Onsager's lower bound for Ac³⁺

The actinium ion Ac³⁺ has 86 electrons and a fixed nucleus, with H = Σᵢ(−½∇ᵢ² − 89/rᵢ) + W (continuum, nonrelativistic, atomic units), where W sums 1/rᵢⱼ over 3655 pairs. Bound its lowest energy E by replacing W with a one-electron potential.

Bounds are rounded outwards (lower ones down, upper ones up). Gaps and percentages come from the printed numbers.

The Hartree–Fock determinant [Xe] 4f¹⁴ 5d¹⁰ 6s² 6p⁶ ¹S gives E ≤ −23721. Its repulsion, 8785, is a spherical Hartree energy of 9193 less X = 408 for exchange and self-interaction. Dropping W leaves hydrogenic shells with 2, 8, 18, 32 and 26 electrons, so E ≥ −89²(2/2 + 8/8 + 18/18 + 32/32 + 26/50) ≥ −35803.

Smear each electron into a unit cloud ∝ exp(−|x − xᵢ|²/s²). By Newton's theorem two clouds repel by at most 1/rᵢⱼ, and the 86 clouds minus any screening charge σ have positive Coulomb energy, a square that we drop. If σ is a sum of Gaussians with charges q and radii a,

W ≥ Σᵢu(rᵢ) − D,  u(r) = Σq erf(r/√(a² + s²))/r − 1/(√(2π)s),  D = ΣΣqq′/√(π(a² + a′²)).

The electrons are now independent, so E is at least the sum of the 86 lowest levels of −½∇² − 89/r + u, less D. One Gaussian, with q = 65.3, a = 0.22 and s = 0.06, makes u = 65.3 erf(r/√0.052)/r − 1/(0.06√(2π)) and D = 65.3²/(0.22√(2π)) ≤ 7732.39. Sturm counts bound the levels from below, per electron: 1s² −3644.82, 2s² −684.23, 2p⁶ −681.28, 3s² −171.23, 3p⁶ −165.93, 3d¹⁰ −154.61, 4s² −52.64, 4p⁶ −48.60, 4d¹⁰ −40.02, 5s² −29.36, 5p⁶ −27.76, 4f¹⁴ −26.60, 5d¹⁰ −24.61, 6s² −20.33, 5f⁶ −19.67, so E ≥ −17429.46 − 7732.39 ≥ −25162.

Mean radii run from 0.017 to 2.0, so let each electron take, at each r, the allowed s that makes u largest. Each row refits the parameters (the first four rows start from the later ones), and its gap is measured from −23721.

Gaussians in σ | total charge | allowed widths | E ≥ | gap | gap/X | seconds
1 | 65.3 | 0.06 | −25162 | 1441 | 3.53 | 0.7
6 | 86.03 | 0.046 | −24601 | 880 | 2.16 | 0.8
5 | 86.1 | 0.027, 0.099 | −24286 | 565 | 1.38 | 0.8
6 | 85.6 | 0.021, 0.051, 0.14 | −24208 | 487 | 1.19 | 1
1 | 63.4 | all | −24896 | 1175 | 2.88 | 0.4
2 | 75.9 | all | −24221 | 500 | 1.23 | 0.6
3 | 82.4 | all | −24138 | 417 | 1.02 | 2
4 | 84.7 | all | −24119 | 398 | 0.975 | 2
5 | 84.9 | all | −24117 | 396 | 0.971 | 3
6 | 86 | all | −24116 | 395 | 0.968 | 2

Of the first row's gap, more Gaussians alone remove 39%, free widths alone 18%, and both 73%.

With the single width 0.046, (q, a) = (0.63, 0.045), (4.3, 0.056), (14.6, 0.1), (32.9, 0.27), (22.4, 0.66), (11.2, 1.6) gives D ≤ 8702.56 and, per electron, the lower bounds 1s² −3563.49, 2s² −630.06, 2p⁶ −619.98, 3s² −159.62, 3p⁶ −151.29, 3d¹⁰ −132.31, 4s² −44.63, 4p⁶ −40.47, 4d¹⁰ −31.86, 4f¹⁴ −19.45, 5s² −16.24, 5p⁶ −14.67, 5d¹⁰ −11.82, 6s² −10.15, 6p⁶ −9.74, so E ≥ −15897.48 − 8702.56 ≥ −24601.

The last row's (q, a) = (1.4, 0.015), (5.5, 0.043), (14.8, 0.11), (31.5, 0.28), (21.4, 0.65), (11.4, 1.5) gives D ≤ 9144.25 (the unrounded sum of self-energies near 52.1, 281, 794, 1414, 281, 34.6 and cross terms near 191, 211, 177, 52.0, 12.0, 778, 690, 204, 47.1, 1749, 542, 127, 1075, 266, 168). At a few radii, with one term for each Gaussian and the smeared electron's self-energy last, adding the terms as rounded:

r | best s | u(r) | screened charge 89 − ru
0.01 | 0.012 | 75 + 137 + 151 + 127 + 37 + 9 − 33 = 503 | 84.0
0.03 | 0.017 | 44 + 118 + 146 + 126 + 37 + 9 − 23 = 457 | 75.3
0.1 | 0.037 | 14.0 + 54.3 + 115.0 + 120.8 + 36.8 + 8.6 − 10.8 = 338.7 | 55.1
0.3 | 0.086 | 4.7 + 18.3 + 49.2 + 89.5 + 34.4 + 8.4 − 4.6 = 199.9 | 29.0
1 | 0.31 | 1.40 + 5.50 + 14.80 + 31.48 + 20.34 + 7.34 − 1.29 = 79.57 | 9.4
3 | 1.1 | 0.47 + 1.83 + 4.93 + 10.50 + 7.13 + 3.71 − 0.36 = 28.21 | 4.4

Its lowest levels, beside those of the bare nucleus:

subshell | electrons | −89²/2n² | level ≥ | running sum
1s | 2 | −3961 | −3474.52 | −6949.04
2s | 2 | −990 | −603.42 | −8155.88
2p | 6 | −990 | −584.85 | −11664.98
3s | 2 | −440 | −152.38 | −11969.74
3p | 6 | −440 | −143.00 | −12827.74
3d | 10 | −440 | −125.02 | −14077.94
4s | 2 | −248 | −39.12 | −14156.18
4p | 6 | −248 | −34.76 | −14364.74
4d | 10 | −248 | −26.51 | −14629.84
4f | 14 | −248 | −15.06 | −14840.68
5s | 2 | −158 | −9.49 | −14859.66
5p | 6 | −158 | −7.81 | −14906.52
5d | 10 | −158 | −4.86 | −14955.12
6s | 2 | −110 | −2.39 | −14959.90
6p | 6 | −110 | −1.88 | −14971.18

So E ≥ −14971.18 − 9144.25 ≥ −24116, and the gap of 395 is 1.7% of the upper bound's size and 4.5% of the repulsion. Deleting each Gaussian in turn, without refitting, costs 52, 391, 1280, 2127, 401 and 42.

Evaluating each step in the determinant splits the gap (uncertified):

source | first row | last row
smearing | 583 | 171
square: clouds about their mean | 325 | 220
square: that mean minus σ | 417 | 2
the rest: orbital relaxation, mesh and rounding | 116 | 2

The hole energy, u minus the potential of σ, stands in for exchange. Per electron:

orbital | ⟨r⟩ | s there | exchange | hole energy | ratio
1s | 0.017 | 0.013 | −31.3 | −47.8 | 1.5
2s | 0.071 | 0.029 | −13.1 | −22.7 | 1.7
2p | 0.060 | 0.026 | −13.0 | −25.2 | 1.9
3s | 0.18 | 0.057 | −6.70 | −12.2 | 1.8
3p | 0.17 | 0.054 | −6.57 | −12.8 | 1.9
3d | 0.15 | 0.049 | −6.42 | −13.5 | 2.1
4s | 0.38 | 0.11 | −3.62 | −6.54 | 1.8
4p | 0.38 | 0.11 | −3.47 | −6.61 | 1.9
4d | 0.38 | 0.11 | −3.19 | −6.57 | 2.1
4f | 0.37 | 0.10 | −2.74 | −6.39 | 2.3
5s | 0.80 | 0.24 | −1.56 | −3.01 | 1.9
5p | 0.84 | 0.25 | −1.41 | −2.89 | 2.0
5d | 0.95 | 0.29 | −1.07 | −2.53 | 2.4
6s | 1.8 | 0.63 | −0.536 | −1.15 | 2.1
6p | 2.0 | 0.71 | −0.423 | −1.02 | 2.4

Summed over the determinant's electrons, hole energies overshoot exchange by 33, 92, 119, 110, 26 and 4.8 in shells n = 1, 2, 3, 4, 5 and 6. The gap is 237 times the 6p orbital's binding energy, 1.67, far too coarse for ionization energies.